Rydberg blockade on a king's graph with vacancies (17 atoms), at detuning Δ = 1

17 atoms sit on a square grid of spacing 1 (dots are empty):
  .  1  2  3  4
  5  .  .  6  7
  8  9 10 11 12
 13 14 15 16 17
A radius of 1.6 blockades 38 pairs. No such pair may be doubly excited. In units of half the Rabi frequency, H = −Σ σˣᵢ − Δk on the allowed configurations, where k counts excited atoms and Δ = 1. Bound the lowest energy E₀.

Bounds, including those on Hψ/ψ, ⟨k⟩ and the cliques' levels, are rounded outwards (lower ones down, upper ones up). Widths come from the printed bounds.

Keeping the blockade only inside the cliques {1,2}, {3,4,6,7}, {5}, {8,13}, {9,10,14,15}, {11,12,16,17} enlarges the space, which can only lower the energy. Each clique is then a superatom whose drive grows as √size, with lowest level −(1 + √(1 + 4×4))/2 > −2.562, −(1 + √(1 + 4×2))/2 = −2 and −(1 + √(1 + 4×1))/2 > −1.619, so E₀ ≥ −3×2.562 − 2×2 − 1.619 = −13.305.

Off-diagonal elements are ≤ 0, so E₀ ≥ min Hψ/ψ for any ψ > 0 (Barta). The N(k) configurations with k excitations leave at most F(k) atoms free to be excited. Take ψ = 0.8ᵏ. Then Hψ/ψ (last column) is lowest for an excited set that leaves the most free:
k | N | such a set | its free atoms | F | −k/0.8 − k − 0.8F ≥
0 | 1 | {} | {1…17} | 17 | −13.6
1 | 17 | {1} | {3,4,6…17} | 14 | −13.45
2 | 98 | {2,4} | {5,8…17} | 11 | −13.3
3 | 233 | {2,4,5} | {10…17} | 8 | −13.15
4 | 223 | {2,4,5,13} | {10,11,12,15,16,17} | 6 | −13.8
5 | 71 | {2,4,5,10,13} | {12,17} | 2 | −12.85
6 | 6 | {2,4,5,10,12,13} | {} | 0 | −13.5
So this ψ gives E₀ ≥ −13.80. From above, ψ = 0.8ᵏ weights the rows by N×0.64ᵏ ≈ 1, 10.9, 40.1, 61.1, 37.4, 7.62, 0.412. The unrounded weights give ⟨k⟩ ≥ 2.930, so E₀ ≤ −(1 + 2/0.8)⟨k⟩ ≤ −10.25.

Now let ψ be any function of k. Barta gives E₀ ≥ −13.34 if every ratio r(k) = ψ(k+1)/ψ(k) has F(k)r(k) ≤ 13.34 − k − k/r(k−1). Rounding each down:
  r(0) = 13.34/17 → 0.784
  r(1) = (13.34 − 1 − 1/0.784)/14 → 0.79
  r(2) = (13.34 − 2 − 2/0.79)/11 → 0.8
  r(3) = (13.34 − 3 − 3/0.8)/8 → 0.823
  r(4) = (13.34 − 4 − 4/0.823)/6 → 0.746
  r(5) = (13.34 − 5 − 5/0.746)/2 → 0.818
and finally 13.34 − 6 − 6/0.818 ≈ 0.0050 ≥ 0. This is a tridiagonal eigenproblem with squared off-diagonals (k+1)F(k) = 17, 28, 33, 32, 30, 12. Rayleigh's upper bound replaces F(k) by its mean (k+1)N(k+1)/N(k), giving 17, 2²×98/17 ≈ 23.1, 3²×233/98 ≈ 21.4, 4²×223/233 ≈ 15.3, 5²×71/223 ≈ 7.96, 6²×6/71 ≈ 3.04.

Barta's and Rayleigh's bounds, each optimized separately, with parameters counted after symmetry and widths relative to the 5.0065 that driving provably gains below −6:
  ψ(k), from the two tridiagonal eigenvalues (6 parameters): [−13.3356, −10.3322], 60%
  a factor per excited atom (17 parameters): [−12.3545, −10.9636], 28%
  × a function of k (22 parameters): [−11.8798, −10.9733], 18%
  × a factor per free atom (36 parameters, 0.2 s): [−11.1914, −11.0024], 3.8%
  × pair factors at distance 2 in the blockade graph (67 parameters, 0.5 s): [−11.1436, −11.0034], 2.8%
  eigenvector (all 649 configurations): [−11.0066, −11.0065]

Elsewhere ψ(k) gives [−3.66, −3.37] at Δ = −4, [−9.95, −7.86] at Δ = 0, [−17.45, −14.02] at Δ = 2 and [−120.61, −120.15] at Δ = 20. For large Δ the ends approach −6Δ − 12/Δ and −6Δ − 3.04/Δ.